Moment hierarchy for the spin-1/2 Heisenberg model on the J₁–J₂ square lattice, J = (1, 0.5)

Spins 1/2 sit on the infinite J₁–J₂ square lattice. Its 2D cell has one site (A), and A(1,0) is A shifted by (1,0) cells. Each cell's four bonds form two symmetry classes:
class 1, J₁ = 1: A–A(1,0), A–A(0,1) (first neighbours, making a connected net)
class 2, J₂ = 0.5: A–A(1,1), A–A(1,−1) (second neighbours, making separate nets)
H = Σ J Sᵢ·Sⱼ counts each bond once, with ħ = 1. Bound the ground-state energy per site, e.

Bounds and proved ranges are rounded outwards (lower ends down, upper ends up), and a tiny safety margin can shift even round values. Gaps and percentages come from the printed numbers.

Let c₁, c₂ be the means of ⟨S·S⟩ over each class. Then e = 2c₁ + c₂. Squares give a first bound. Their four-spin terms cancel by S×S = iS, and an unbonded pair is given its extreme S·S.
Let S be A's spin, and L₁ the sum over A(1,0), A(−1,0), A(0,1), A(0,−1) and L₂ the sum over A(1,1), A(−1,−1), A(1,−1), A(−1,1). For U = −2.45 S − 0.5 L₁ − 0.13 L₂ + iS×(L₁ + 0.26 L₂) and V = 1.23 + S·(L₁ + 0.26 L₂),
  0 ≤ U†·U + V² = 6.014775 + 7.81 S·L₁ + 2.4154 S·L₂ + L₁² + 0.52 L₁·L₂ + 0.0676 L₂².
On average S·L₁ = 4c₁, S·L₂ = 4c₂, L₁² ≤ 4 + 8c₂, L₁·L₂ ≤ 2 + 8c₁ and L₂² ≤ 6, so 35.4 c₁ + 17.6616 c₂ ≥ −11.460375.
Multiplying by 0.0565 gives e ≥ −0.64752 + R, with the remainder R = −0.0001 c₁ + 0.00212 c₂ (rounded away from zero). Since c₁ ≤ 1/4 and c₂ ≥ −3/4, R ≥ −0.00162. So e ≥ −0.6492.

Any state bounds e from above. These repeat a unit along the given cell vectors, perhaps with commuting or disjoint gates on top, so that interval arithmetic can evaluate them on the infinite lattice.
optimized unit | repeated by | e ≤
two unentangled spins | (1,1) (1,−1) | −0.25 + 10⁻⁶
two spins with 8 commuting gates exp(−iθSᶻSᶻ), one a bond, in local axes | (1,1) (1,−1) | −0.4331
one 16-site cluster | (4,0) (1,4) | −0.4690
one 16-site cluster joined by three 4-site gates | (4,0) (0,4) | −0.4820

The matrix ⟨P†Q⟩ over any list of operators is positive semidefinite in every state. A ground state averaged over symmetries keeps its energy, so entries can be equated under translations and 8 point operations, and many vanish or coincide by spin symmetries and time reversal. Optimizing over the remaining entries, or moments, is a semidefinite program, whose dual certificate is verified in interval arithmetic. The list is centred on A, with 1 included, and reach is the sum of an operator's sites' distances from the centre, in bonds. For example, with A, A(1,0), A(1,1) as sites 0 to 2, the matrix's real part, summed over components, includes
P \ Q | S₀ | S₁ | S₂ | iS₀×S₁ | iS₀×S₂
S₀ | 3/4 | c₁ | c₂ | −c₁ | −c₂
S₁ | c₁ | 3/4 | c₁ | c₁ | 0
S₂ | c₂ | c₁ | 3/4 | 0 | c₂
iS₀×S₁ | −c₁ | c₁ | 0 | 3/8 − (1/2)c₁ | (1/2)c₁
iS₀×S₂ | −c₂ | 0 | c₂ | (1/2)c₁ | 3/8 − (1/2)c₂

rung | operators added (how many) | moments | e ≥ | relative gap to −0.4820 | uncertified c₁, c₂ | seconds
1 | Sᵢ to reach 1 (9) | 5 | −0.7501 | 56% | −0.30, −0.15 | <0.1
2 | Sᵢ to reach 4 (81) | 44 | −0.7501 | 56% | −0.35, −0.05 | <0.1
3 | Sᵢ·Sⱼ on bonds to reach 6 (156) | 222 | −0.6324 | 31% | −0.32, 0.00 | 0.4
4 | Sᵢ×Sⱼ on bonds to reach 4 (72) | 362 | −0.5376 | 12% | −0.31, 0.09 | 0.7
5 | rank-2 SᵢSⱼ on bonds to reach 4 (72) | 362 | −0.5376 | 12% | −0.31, 0.09 | 0.8
6 | products of spins two steps apart to reach 2 (96) | 780 | −0.5351 | 11% | −0.31, 0.09 | 2
7 | three-spin products to reach 2 (112) | 1135 | −0.5236 | 8.6% | −0.30, 0.07 | 4
8 | Sᵢ·Sⱼ on bonds to reach 9 (376); Sᵢ×Sⱼ on bonds to reach 6 (156); rank-2 SᵢSⱼ on bonds to reach 10 (420); three-spin products to reach 3 (320) | 4358 | −0.5157 | 7.0% | −0.30, 0.09 | 76
Rank 2 is the symmetric traceless part of the tensor product, and pairs two steps apart get all three products. Three-spin products live on connected triples, as Sᵢ(Sⱼ·Sₖ) and Sᵢ·(Sⱼ×Sₖ).

Starting from rung 7's −0.5236, each group of operators is either dropped or extended by one shell, and the extensions' gains were used to choose rung 8:
operators | e ≥ if dropped | next reach (how many) | moments | e ≥ if extended
Sᵢ | −0.5270 | 5 (121) | 1468 | −0.5234
Sᵢ·Sⱼ on bonds | −0.5280 | 7 (236) | 1334 | −0.5223
Sᵢ×Sⱼ on bonds | −0.5270 | 5 (128) | 1422 | −0.5208
rank-2 SᵢSⱼ on bonds | −0.5236 | 5 (128) | 1422 | −0.5236
products of spins two steps apart | −0.5256 | 3 (216) | 1404 | −0.5223
three-spin products | −0.5351 | 3 (320) | 1989 | −0.5173
Dropping three-spin products costs most, 0.0115 or 28% of that rung's gap. Of the extensions that were run, that of three-spin products gains most, 0.0063 or 15% of that rung's gap. Adding Sᵢ·Sⱼ on bonds gained 0.1177 at first, but only 0.0044 of that is lost by dropping them now.

Rung 8 raises the −0.6492 worked out above to −0.5157, with a separate certificate that isn't printed. So −0.5157 ≤ e ≤ −0.4820, which is 0.2320 to 0.2657 below the unentangled state's −0.25. Diagonalizing 18 sites with periods (3,3) (3,−3) gives an uncertified −0.5071. Minimizing and maximizing a mean under rung 7 and e ≤ −0.4820 bounds it too.
symmetry-averaged mean | rung 8, uncertified | best trial state | proved range
c₁ | −0.301 | −0.314 | −0.345 to −0.160
c₂ | 0.087 | 0.145 | −0.162 to 0.207
S·S on A–A(2,0) (2 steps) | 0.098 | not run | −0.051 to 0.201
S·S on A–A(2,1) (2 steps) | −0.018 | not run | −0.181 to 0.112
S·S on A–A(3,0) (3 steps) | −0.117 | not run | −0.310 to 0.216
S·S on A–A(3,1) (3 steps) | 0.038 | not run | −0.209 to 0.217
S·S on A–A(4,0) (4 steps) | 0.124 | not run | not run

At other values of J₂, rung 7 and a state with commuting gates, its repeating unit and angles chosen afresh for each row, give these bounds, beside the rung's uncertified means:
J₂ | e ≥ | e ≤ | relative gap | c₁ | c₂ | S·S on A–A(2,0)
−0.1 | −0.7304 | −0.6829 | 7.0% | −0.34 | 0.21 | 0.19
0.1 | −0.6495 | −0.5966 | 8.9% | −0.34 | 0.19 | 0.18
0.3 | −0.5762 | −0.5131 | 12% | −0.34 | 0.17 | 0.15
0.7 | −0.5523 | −0.4799 | 15% | −0.10 | −0.25 | 0.16
0.9 | −0.6708 | −0.5938 | 13% | −0.05 | −0.32 | 0.19
1.3 | −0.9372 | −0.8422 | 11% | −0.03 | −0.34 | 0.20